A lower bound worked in full for LiSH, (4e, 4o)

The model geometry is Cs, with these bond lengths in Å: Li–S 2.14; S–H 1.35. Angle: H–S–Li 95°. H is the Coulomb Hamiltonian of 4 electrons in the 4 natural orbitals of a ¹A′ CASSCF/def2-SVP solution, with 8 inner orbitals (7 a′, 1 a″) kept full.

Orbitals (Cs labels; main atomic weights; outer means beyond the valence shells):
1 (a″): S 3pπ
2 (a′): on S; S 3p 85%, S 3s 11%
3 (a′), 4 (a″): outer S d

With E_pq = Σ_σ a†_pσ a_qσ, and leaving out the constant energy of the nuclei and inner orbitals, H = Σ h_pq E_pq + ½ Σ (pq|rs)(E_pq E_rs − δ_qr E_ps). The integrals below, rounded to whole millihartrees (mEh), define this finite model, whose lower bounds say nothing about the continuum. Those not related to them by permutation symmetry are zero.
h₁₁ = −1497, h₂₂ = −1590, h₃₃ = −842, h₄₄ = −817, h₁₄ = −160, h₂₃ = −165
(11|11) = 437, (22|22) = 473, (33|33) = 493, (44|44) = 477, (11|22) = 396, (11|33) = 413, (11|44) = 428, (22|33) = 468, (22|44) = 449, (33|44) = 451
(12|12) = 31, (13|13) = 39, (14|14) = 75, (23|23) = 103, (24|24) = 75, (34|34) = 19
(11|14) = 41, (11|23) = 28, (12|13) = −12, (12|24) = 32, (12|34) = 10, (13|24) = −20, (13|34) = 4, (14|22) = 76, (14|23) = 55, (14|33) = 64, (14|44) = 73, (22|23) = 97, (23|33) = 95, (23|44) = 69, (24|34) = 15

Enclose its lowest singlet energy E by a trial state and a certificate short enough to check.

Energy bounds are rounded outwards (lower ones down, upper ones up), and floors on eigenvalues and the certificate's constant are rounded down. Gaps come from the printed energies.

The determinant Φ with occupations |2200⟩ has E₀ = 2h₁₁ + 2h₂₂ + (11|11) + (22|22) + 4(11|22) − 2(12|12) = −3742. These orthogonal functions have its spin:
E₃₂E₄₁Φ, with squared norm 4 and coupling to Φ −2(13|24) + 4(14|23) = 260
E₃₂²Φ/2, with coupling to Φ (23|23) = 103, lies −2h₂₂ + 2h₃₃ − (22|22) + (33|33) − 4(11|22) + 4(11|33) + 2(12|12) − 2(13|13) = 1568 above it
E₄₂²Φ/2, with coupling to Φ (24|24) = 75
E₄₁²Φ/2, with coupling to Φ (14|14) = 75
E₃₁²Φ/2, with coupling to Φ (13|13) = 39
On Φ and these, H − E₀ has the lower triangle [0; 260, 6788; 103, 200, 1568; 75, 20, 19, 1590; 75, 200, 0, 31, 1524; 39, 20, 31, 0, 19, 1510]. The coefficients 1, −0.03, −0.06, −0.04, −0.04, −0.02 give E ≤ −3742 − 22.6124/1.0108 ≤ −3764.37. Full CI, which is numerically exact, gives E ≤ −3765.172, so the correlation energy E₀ − E is 23.172 mEh.

On 4 electrons, H is a sum over pairs of K = (h + h′)/3 + v, where h and h′ act on the pair's two electrons and v is their repulsion. A singlet has on average 3 singlet and 3 triplet pairs. Each costs at least K's lowest eigenvalue for its spin (the D condition). The normalized pair 11 has 2×(−1497)/3 + 437 = −561.0, and 12 has (−1497 − 1590)/3 + 396 ± 31. Here are K's blocks, as rounded lower triangles, each with a floor on its eigenvalues that was proved by exact elimination.
Singlet 11, 14, 22, 23, 33, 44: [−561.0; −17.4, −268.3; 31.0, 45.3, −587.0; −17.0, −10.0, 59.4, −239.7; 39.0, 5.7, 103.0, 56.6, −68.3; 75.0, 27.8, 75.0, 21.2, 19.0, −67.7] ≥ −632.5
Singlet 12, 13, 24, 34: [−602.0; −39.0, −327.7; 54.7, 65.0, −278.3; 35.0, 14.7, 29.0, −83.0] ≥ −621.3
Triplet 12, 13, 24, 34: [−664.0; −15.0, −405.7; 9.3, −45.0, −428.3; −75.0, −6.7, −1.0, −121.0] ≥ −675.3
Triplet 14, 23: [−418.3; 30.0, −445.7] ≥ −465.0
So E ≥ −3×632.5 − 3×675.3 = −3923.4, a gap of 683% of the correlation energy.

Holes give the Q condition. The full shell has the Fock elements F₁₁ = −1497 + 437 + 2×396 − 31 + 2×413 − 39 + 2×428 − 75 = 1269, F₂₂ = −1590 + 473 + 2×396 − 31 + 2×468 − 103 + 2×449 − 75 = 1300, F₃₃ = −842 + 493 + 2×413 − 39 + 2×468 − 103 + 2×451 − 19 = 2154, F₄₄ = −817 + 477 + 2×428 − 75 + 2×449 − 75 + 2×451 − 19 = 2147, F₁₄ = 198 and F₂₃ = 218, and the energy tr(h + F) = 2124. Its 4 holes have −F for h and the same repulsion, and form 3 singlet and 3 triplet pairs.
Singlet 11, 14, 22, 23, 33, 44: [−409.0; −35.4, −635.7; 31.0, 45.3, −393.7; −17.0, −10.0, 34.4, −580.3; 39.0, 5.7, 103.0, 31.6, −943.0; 75.0, 9.9, 75.0, 21.2, 19.0, −954.3] ≥ −974.2
Singlet 12, 13, 24, 34: [−429.3; −56.7, −689.0; 42.0, 65.0, −625.0; 35.0, 2.0, 11.3, −963.7] ≥ −966.3
Triplet 12, 13, 24, 34: [−491.3; −32.7, −767.0; 22.0, −45.0, −775.0; −75.0, 6.0, −18.7, −1001.7] ≥ −1013.5
Triplet 14, 23: [−785.7; 30.0, −786.3] ≥ −816.1
So E ≥ 2124 − 3×974.2 − 3×1013.5 = −3839.1, a gap of 319%.

Subtracting squares first does better. Let γ_pq = ⟨E_pq⟩ and Γ_pq,rs = Σ_στ ⟨a†_pσ a†_qτ a_sτ a_rσ⟩ = Γ_qp,sr = Γ_rs,pq in a real state, so that ⟨H⟩ = Σ h_pq γ_pq + ½ Σ (pr|qs) Γ_pq,rs. ‖B‖² is ⟨B†B⟩ summed over any spin components, and P†_pq = a†_p↑a†_q↓ + a†_q↑a†_p↓ (one term if p = q).
s₁ = ‖P†₁₃ − 0.82P†₂₄ − 0.61P†₁₂‖² = 4.089 − 1.3721γ₁₁ − 1.0445γ₂₂ − γ₃₃ − 0.6724γ₄₄ − 1.0004γ₁₄ + 1.22γ₂₃ + 0.3721Γ₁₂,₁₂ + 0.3721Γ₁₂,₂₁ + Γ₁₃,₁₃ + Γ₁₃,₃₁ + 0.6724Γ₂₄,₂₄ + 0.6724Γ₂₄,₄₂ − 1.22Γ₁₂,₁₃ + 1.0004Γ₁₂,₂₄ − 1.22Γ₁₂,₃₁ + 1.0004Γ₁₂,₄₂ − 1.64Γ₁₃,₂₄ − 1.64Γ₁₃,₄₂
s₂ = ‖P†₁₁ + 0.82P†₂₂ + 0.08P†₄₄ + 0.06P†₃₃‖² = 1.6824 − γ₁₁ − 0.6724γ₂₂ − 0.0036γ₃₃ − 0.0064γ₄₄ + 0.5Γ₁₁,₁₁ + 0.3362Γ₂₂,₂₂ + 0.0018Γ₃₃,₃₃ + 0.0032Γ₄₄,₄₄ + 0.82Γ₁₁,₂₂ + 0.06Γ₁₁,₃₃ + 0.08Γ₁₁,₄₄ + 0.0492Γ₂₂,₃₃ + 0.0656Γ₂₂,₄₄ + 0.0048Γ₃₃,₄₄
s₃ = ‖E₂₁ + 0.98E₃₄ − 0.49E₁₂ − 0.45E₄₃‖² = γ₁₁ + 0.2401γ₂₂ + 0.2025γ₃₃ + 0.9604γ₄₄ + 1.2401Γ₁₂,₂₁ + 1.1629Γ₃₄,₄₃ − 0.98Γ₁₁,₂₂ + 2.401Γ₁₃,₂₄ − 1.8604Γ₁₄,₂₃ − 0.882Γ₃₃,₄₄
s₄ = ‖E₂₃ + 0.78E₁₄ + 0.13E₃₂ + 0.12E₄₁‖² = 0.0144γ₁₁ + 0.0169γ₂₂ + γ₃₃ + 0.6084γ₄₄ + 0.6228Γ₁₄,₄₁ + 1.0169Γ₂₃,₃₂ + 0.1872Γ₁₁,₄₄ + 0.4428Γ₁₂,₄₃ + 1.5912Γ₁₃,₄₂ + 0.26Γ₂₂,₃₃
s₅ = ‖P†₁₄ + 0.91P†₂₃ + 0.78P†₂₂ + 0.07P†₃₃‖² = 4.2695 − γ₁₁ − 1.4365γ₂₂ − 0.833γ₃₃ − γ₄₄ − 1.547γ₂₃ + Γ₁₄,₁₄ + Γ₁₄,₄₁ + 0.3042Γ₂₂,₂₂ + 0.8281Γ₂₃,₂₃ + 0.8281Γ₂₃,₃₂ + 0.00245Γ₃₃,₃₃ + 1.56Γ₁₄,₂₂ + 1.82Γ₁₄,₂₃ + 1.82Γ₁₄,₃₂ + 0.14Γ₁₄,₃₃ + 1.4196Γ₂₂,₂₃ + 0.0546Γ₂₂,₃₃ + 0.1274Γ₂₃,₃₃
s₆ = ‖P†₂₂ − 0.82P†₁₁ + 0.05P†₃₃ + 0.02P†₄₄‖² = 1.6753 − 0.6724γ₁₁ − γ₂₂ − 0.0025γ₃₃ − 0.0004γ₄₄ + 0.3362Γ₁₁,₁₁ + 0.5Γ₂₂,₂₂ + 0.00125Γ₃₃,₃₃ + 0.0002Γ₄₄,₄₄ − 0.82Γ₁₁,₂₂ − 0.041Γ₁₁,₃₃ − 0.0164Γ₁₁,₄₄ + 0.05Γ₂₂,₃₃ + 0.02Γ₂₂,₄₄ + 0.001Γ₃₃,₄₄
s₇ = ‖E₁₂ − 0.8E₂₁ + 0.63E₁₃ − 0.04E₄₂‖² = 0.64γ₁₁ + 1.0016γ₂₂ + 0.3969γ₃₃ + 1.26γ₂₃ + 1.64Γ₁₂,₂₁ + 0.3969Γ₁₃,₃₁ + 0.0016Γ₂₄,₄₂ − 1.6Γ₁₁,₂₂ − 1.008Γ₁₁,₂₃ − 0.08Γ₁₂,₂₄ + 1.26Γ₁₂,₃₁ − 0.0504Γ₁₂,₃₄ + 0.064Γ₁₄,₂₂
s₈ = ‖E₂₄ − 0.65E₁₃ + 0.08E₄₂ − 0.06E₃₁‖² = 0.0036γ₁₁ + 0.0064γ₂₂ + 0.4225γ₃₃ + γ₄₄ + 0.4261Γ₁₃,₃₁ + 1.0064Γ₂₄,₄₂ + 0.078Γ₁₁,₃₃ − 0.224Γ₁₂,₃₄ − 1.3096Γ₁₄,₃₂ + 0.16Γ₂₂,₄₄
s₉ = ‖E₁₃ + 0.51E₂₁ − 0.22E₁₂ − 0.05E₄₂‖² = 0.2601γ₁₁ + 0.0509γ₂₂ + γ₃₃ − 0.44γ₂₃ + 0.3085Γ₁₂,₂₁ + Γ₁₃,₃₁ + 0.0025Γ₂₄,₄₂ − 0.2244Γ₁₁,₂₂ + 1.02Γ₁₁,₂₃ + 0.022Γ₁₂,₂₄ − 0.44Γ₁₂,₃₁ − 0.1Γ₁₂,₃₄ − 0.051Γ₁₄,₂₂
s₁₀ = ‖E₁₄ − 0.78E₂₃ + 0.04E₃₂ − 0.03E₄₁‖² = 0.0009γ₁₁ + 0.0016γ₂₂ + 0.6084γ₃₃ + γ₄₄ + 1.0009Γ₁₄,₄₁ + 0.61Γ₂₃,₃₂ − 0.06Γ₁₁,₄₄ + 0.1268Γ₁₂,₄₃ − 1.5624Γ₁₃,₄₂ − 0.0624Γ₂₂,₃₃

In ⟨H⟩ − 66.4s₁ − 279.5s₂ − 75s₃ − 217s₄ − 38s₅ − 33s₆ − 57s₇ − 189s₈ − 35s₉ − 32s₁₀, these coefficients change:
constant: −4.089×66.4 − 1.6824×279.5 − 4.2695×38 − 1.6753×33 ≥ −959.27
γ₁₁: −1497 + 1.3721×66.4 + 279.5 − 75 − 0.0144×217 + 38 + 0.6724×33 − 0.64×57 − 0.0036×189 − 0.2601×35 − 0.0009×32 ≈ −1190.62
γ₂₂: −1590 + 1.0445×66.4 + 0.6724×279.5 − 0.2401×75 − 0.0169×217 + 1.4365×38 + 33 − 1.0016×57 − 0.0064×189 − 0.0509×35 − 0.0016×32 ≈ −1326.93
γ₃₃: −842 + 66.4 + 0.0036×279.5 − 0.2025×75 − 217 + 0.833×38 + 0.0025×33 − 0.3969×57 − 0.4225×189 − 35 − 0.6084×32 ≈ −1131.99
γ₄₄: −817 + 0.6724×66.4 + 0.0064×279.5 − 0.9604×75 − 0.6084×217 + 38 + 0.0004×33 − 189 − 32 ≈ −1157.6
γ₁₄: −320 + 1.0004×66.4 ≈ −253.57
γ₂₃: −330 − 1.22×66.4 + 1.547×38 − 1.26×57 + 0.44×35 ≈ −408.64
Γ₁₁,₁₁: 218.5 − 0.5×279.5 − 0.3362×33 ≈ 67.66
Γ₁₂,₁₂: 396 − 0.3721×66.4 ≈ 371.29
Γ₁₂,₂₁: 31 − 0.3721×66.4 − 1.2401×75 − 1.64×57 − 0.3085×35 ≈ −190.99
Γ₁₃,₁₃: 413 − 66.4 = 346.6
Γ₁₃,₃₁: 39 − 66.4 − 0.3969×57 − 0.4261×189 − 35 ≈ −165.56
Γ₁₄,₁₄: 428 − 38 = 390
Γ₁₄,₄₁: 75 − 0.6228×217 − 38 − 1.0009×32 ≈ −130.18
Γ₂₂,₂₂: 236.5 − 0.3362×279.5 − 0.3042×38 − 0.5×33 ≈ 114.47
Γ₂₃,₂₃: 468 − 0.8281×38 ≈ 436.53
Γ₂₃,₃₂: 103 − 1.0169×217 − 0.8281×38 − 0.61×32 ≈ −168.66
Γ₂₄,₂₄: 449 − 0.6724×66.4 ≈ 404.35
Γ₂₄,₄₂: 75 − 0.6724×66.4 − 0.0016×57 − 1.0064×189 − 0.0025×35 ≈ −160.04
Γ₃₃,₃₃: 246.5 − 0.0018×279.5 − 0.00245×38 − 0.00125×33 ≈ 245.86
Γ₃₄,₄₃: 19 − 1.1629×75 ≈ −68.22
Γ₄₄,₄₄: 238.5 − 0.0032×279.5 − 0.0002×33 ≈ 237.6
Γ₁₁,₂₂: 31 − 0.82×279.5 + 0.98×75 + 0.82×33 + 1.6×57 + 0.2244×35 ≈ 1.42
Γ₁₁,₂₃: −24 + 1.008×57 − 1.02×35 ≈ −2.24
Γ₁₁,₃₃: 39 − 0.06×279.5 + 0.041×33 − 0.078×189 ≈ 8.84
Γ₁₁,₄₄: 75 − 0.08×279.5 − 0.1872×217 + 0.0164×33 + 0.06×32 ≈ 14.48
Γ₁₂,₁₃: 56 + 1.22×66.4 ≈ 137.01
Γ₁₂,₂₄: 64 − 1.0004×66.4 + 0.08×57 − 0.022×35 ≈ 1.36
Γ₁₂,₃₁: −24 + 1.22×66.4 − 1.26×57 + 0.44×35 ≈ 0.59
Γ₁₂,₃₄: −40 + 0.0504×57 + 0.224×189 + 0.1×35 ≈ 8.71
Γ₁₂,₄₂: 152 − 1.0004×66.4 ≈ 85.57
Γ₁₂,₄₃: 110 − 0.4428×217 − 0.1268×32 ≈ 9.85
Γ₁₃,₂₄: 20 + 1.64×66.4 − 2.401×75 ≈ −51.18
Γ₁₃,₄₂: 110 + 1.64×66.4 − 1.5912×217 + 1.5624×32 ≈ −76.4
Γ₁₄,₂₂: 64 − 1.56×38 − 0.064×57 + 0.051×35 ≈ 2.86
Γ₁₄,₂₃: 20 + 1.8604×75 − 1.82×38 = 90.37
Γ₁₄,₃₂: −40 − 1.82×38 + 1.3096×189 ≈ 138.35
Γ₁₄,₃₃: 8 − 0.14×38 = 2.68
Γ₂₂,₂₃: 194 − 1.4196×38 ≈ 140.06
Γ₂₂,₃₃: 103 − 0.0492×279.5 − 0.26×217 − 0.0546×38 − 0.05×33 + 0.0624×32 ≈ 31.1
Γ₂₂,₄₄: 75 − 0.0656×279.5 − 0.02×33 − 0.16×189 ≈ 25.76
Γ₂₃,₃₃: 190 − 0.1274×38 ≈ 185.16
Γ₃₃,₄₄: 19 − 0.0048×279.5 + 0.882×75 − 0.001×33 ≈ 83.78
Sharing each, unrounded, among its equal moments gives new integrals, and a new K.
Singlet 11, 14, 22, 23, 33, 44: [−658.44; −1.79, −522.92; 1.42, 2.02, −655.68; −1.59, 114.36, 2.72, −551.76; 8.84, 1.90, 31.10, 34.61, −262.93; 14.48, 43.47, 25.76, 21.21, 83.78, −296.54] ≥ −659.22
Singlet 12, 13, 24, 34: [−658.88; 0.69, −593.16; 1.21, −63.79, −583.86; 9.28, 25.74, 15.89, −380.42] ≥ −659.23
Triplet 12, 13, 24, 34: [−276.90; 0.10, −262.05; 0.16, 12.61, −263.79; −0.57, −17.74, −14.11, −243.98] ≥ −276.93
Triplet 14, 23: [−262.57; −23.99, −214.45] ≥ −272.49
So E ≥ −959.27 − 3×659.23 − 3×276.93 = −3767.75, a gap of 11%, and with the short trial state −3767.75 ≤ E ≤ −3764.37.

What each square buys, with the weights optimized afresh each time:
square | E ≥ with those up to it | E ≥ with all but it
s₁ | −3902.6 | −3797.3
s₂ | −3891.6 | −3868.0
s₃ | −3850.7 | −3813.3
s₄ | −3826.4 | −3814.3
s₅ | −3805.8 | −3786.7
s₆ | −3798.0 | −3802.0
s₇ | −3789.8 | −3794.0
s₈ | −3772.2 | −3789.8
s₉ | −3769.0 | −3772.2
s₁₀ | −3767.6 | −3769.0

A semidefinite program over all squares of aa, a†a† and a†a (DQG) certifies −3765.447 (a gap of 1.2%, in 0.05 s). Adding T1 and T2′, the sums of two squares of cubic operators whose three-electron terms cancel, gives −3765.173 (exact but for rounding).